Limits on short-range order in an alloy on the square-octagon lattice

The infinite square-octagon lattice consists of the integer points (x, y) with exactly one coordinate divisible by 3, with metric R² = x² + y². A fraction θ of the sites hold solute atoms (n = 1), and the rest host atoms (n = 0). Each symmetry class of pairs has a mean P = ⟨nᵢnⱼ⟩ and a Warren–Cowley parameter α = (P − θ²)/(θ − θ²).

class | R² | example | pairs per site
1 | 1 | (1,0) to (2,0) | 1/2
2 | 2 | (1,0) to (0,1) | 1
4 | 5 | (2,0) to (0,1) | 2

Bound α₄ from both sides, over all arrangements with (θ, α₁, α₂) = (1/3, 0.7, 0.1), (1/6, 0.3, 0.4), (1/4, 0.25, −0.25), (1/3, −0.15, −0.5) or (2/5, −0.3, −0.5).

An inequality that holds in every state of a small cluster can be averaged over all the cluster's symmetry images. That makes it a linear constraint on the moments (θ, P₁, P₂, P₄) in any configuration, periodic or not. Below, a, b, c, … are the values on a cluster's sites, in order, and brackets give the classes of their pairs. Coexisting domains of periodic structures attain any weighted mean of their moments.

For (1/3, 0.7, 0.1), P = (1 + 2α)/9.
Trivially P₁ ≥ 0, so α₁ ≥ −1/2. Let I be the pure host, with moments (0, 0, 0, 0). Let II be solute atoms only where x − y ≡ 1 mod 3 (4-site cell), with moments (1/2, 0, 1/4, 1/4). The mixture (1/3) I + (2/3) II attains it.
On the pair a (1,0), b (2,0) [in class 1], L₁ = ⟨b(1−a)⟩ = θ − P₁ ≥ 0.
P₁ = θ − L₁ ≤ 1/3, so α₁ ≤ 1. Let III be the pure solute, with moments (1, 1, 1, 1). The mixture (2/3) I + (1/3) III attains it.

Now fix α₁ = 0.7, so that P₁ = 4/15.
Trivially P₂ ≥ 0, so α₂ ≥ −1/2. Let IV be solute atoms only where 3x + y ≡ 0, 1, 5 mod 6 (8-site cell), with moments (1/2, 0, 0, 1/2). Let V be solute atoms only where x ≡ 1, 2 mod 3 (4-site cell), with moments (1/2, 1/2, 0, 0). The mixture (1/3) I + (2/15) IV + (8/15) V attains it.
On (1,0), (0,1) [in class 2], L₂ = ⟨b(1−a)⟩ = θ − P₂ ≥ 0.
P₂ = θ − L₂ ≤ 1/3, so α₂ ≤ 1. Let VI be solute atoms only where x + y ≡ 0 mod 2 (8-site cell), with moments (1/2, 0, 1/2, 0). The mixture (3/5) I + (2/15) VI + (4/15) III attains it.

Now fix α₂ = 0.1, so that P₁ = 4/15 and P₂ = 2/15.
On the triangle a (1,0), b (2,0), c (0,1) [ab in class 1; ac in 2; bc in 4], the integer N = b+c−a has ⟨N⟩ = θ and ⟨N²⟩ = 3θ − 2P₁ − 2P₂ + 2P₄, so N(N−1) ≥ 0 gives L₃ = θ − P₁ − P₂ + P₄ ≥ 0.
P₄ = P₁ + P₂ + L₃ − θ ≥ 1/15, so α₄ ≥ −1/5. The mixture (2/5) I + (2/15) VI + (2/5) V + (1/15) III attains it.
On the sites of L₃, (a−b+c)(a−b+c−1) ≥ 0 gives L₄ = θ − P₁ + P₂ − P₄ ≥ 0.
P₄ = θ − P₁ + P₂ − L₄ ≤ 1/5, so α₄ ≤ 2/5. The mixture (7/15) I + (2/15) IV + (4/15) V + (2/15) III attains it. These bounds on α₄ span 40% of a lone pair's range, −1/2 to 1.

For (1/6, 0.3, 0.4), P = (1 + 5α)/36, so P₁ = 5/72 and P₂ = 1/12.
Trivially P₄ ≥ 0, so α₄ ≥ −1/5. Let VII be solute atoms only where y ≡ 2 mod 3 (4-site cell), with moments (1/4, 0, 0, 0). The mixture (23/36) I + (1/18) VII + (1/6) VI + (5/36) V attains it.
On the sites of L₃, (a+b−c)(a+b−c−1) ≥ 0 gives L₅ = θ + P₁ − P₂ − P₄ ≥ 0.
P₄ = θ + P₁ − P₂ − L₅ ≤ 11/72, so α₄ ≤ 9/10. The mixture (53/72) I + (1/6) IV + (1/36) VI + (5/72) III attains it. These bounds on α₄ span 92% of a lone pair's range, −1/5 to 1.

For (1/4, 0.25, −0.25), P = (1 + 3α)/16, so P₁ = 7/64 and P₂ = 1/64.
Trivially P₄ ≥ 0, so α₄ ≥ −1/3. The mixture (1/4) I + (1/2) VII + (1/32) VI + (7/32) V attains it.
P₄ = θ − P₁ + P₂ − L₄ ≤ 5/32, so α₄ ≤ 1/2. The mixture (33/64) I + (9/32) IV + (3/16) V + (1/64) III attains it. These bounds on α₄ span 63% of a lone pair's range, −1/3 to 1.

For (1/3, −0.15, −0.5), P = (1 + 2α)/9, so P₁ = 7/90 and P₂ = 0.
On a (1,0), b (2,0), c (0,1), d (3,1), e (0,2), f (1,3), add these lines, whose means follow the arrows:
  −(a + b + c + e) → −4θ
  ab + ce → 2P₁
  ac + bd + ef → 3P₂
  ad + ae + bc + cf → 4P₄
  be − df → 0, in a further class 5, with R² = 8
Over 2⁶ states the least sum is −1, so L₆ = 1 − 4θ + 2P₁ + 3P₂ + 4P₄ ≥ 0.
P₄ = (4θ + L₆ − 1 − 2P₁ − 3P₂)/4 ≥ 2/45, so α₄ ≥ −3/10. Let VIII be solute atoms only where 2x + 3y ≡ 0, 4 mod 6 (8-site cell), with moments (3/8, 0, 0, 1/8). The mixture (22/45) VII + (16/45) VIII + (7/45) V attains it.
P₄ = θ − P₁ + P₂ − L₄ ≤ 23/90, so α₄ ≤ 13/20. The mixture (1/3) I + (23/45) IV + (7/45) V attains it. These bounds on α₄ span 63% of a lone pair's range, −1/2 to 1.

For (2/5, −0.3, −0.5), P = (4 + 6α)/25, so P₁ = 11/125 and P₂ = 1/25.
On a (1,0), b (2,0), c (0,1), d (3,1), e (0,2), f (3,2), g (1,3), k (2,3), add:
  −(a + b + c + d + e + f + g + k) → −8θ
  ab + ce + df + gk → 4P₁
  ac + bd + eg + fk → 4P₂
  ad + ae + bc + bf + cg + dk + ek + fg → 8P₄
Over 2⁸ states the least sum is −2, so L₇ = 1 − 4θ + 2P₁ + 2P₂ + 4P₄ ≥ 0.
P₄ = (4θ + L₇ − 1 − 2P₁ − 2P₂)/4 ≥ 43/500, so α₄ ≥ −37/120. The mixture (7/125) VII + (86/125) VIII + (2/25) VI + (22/125) V attains it.
P₄ = θ − P₁ + P₂ − L₄ ≤ 44/125, so α₄ ≤ 4/5. The mixture (6/25) I + (78/125) IV + (12/125) V + (1/25) III attains it. These bounds on α₄ span 67% of a lone pair's range, −2/3 to 1.

The searches whose results were kept took 0.08 s, with candidate clusters and inequalities already listed.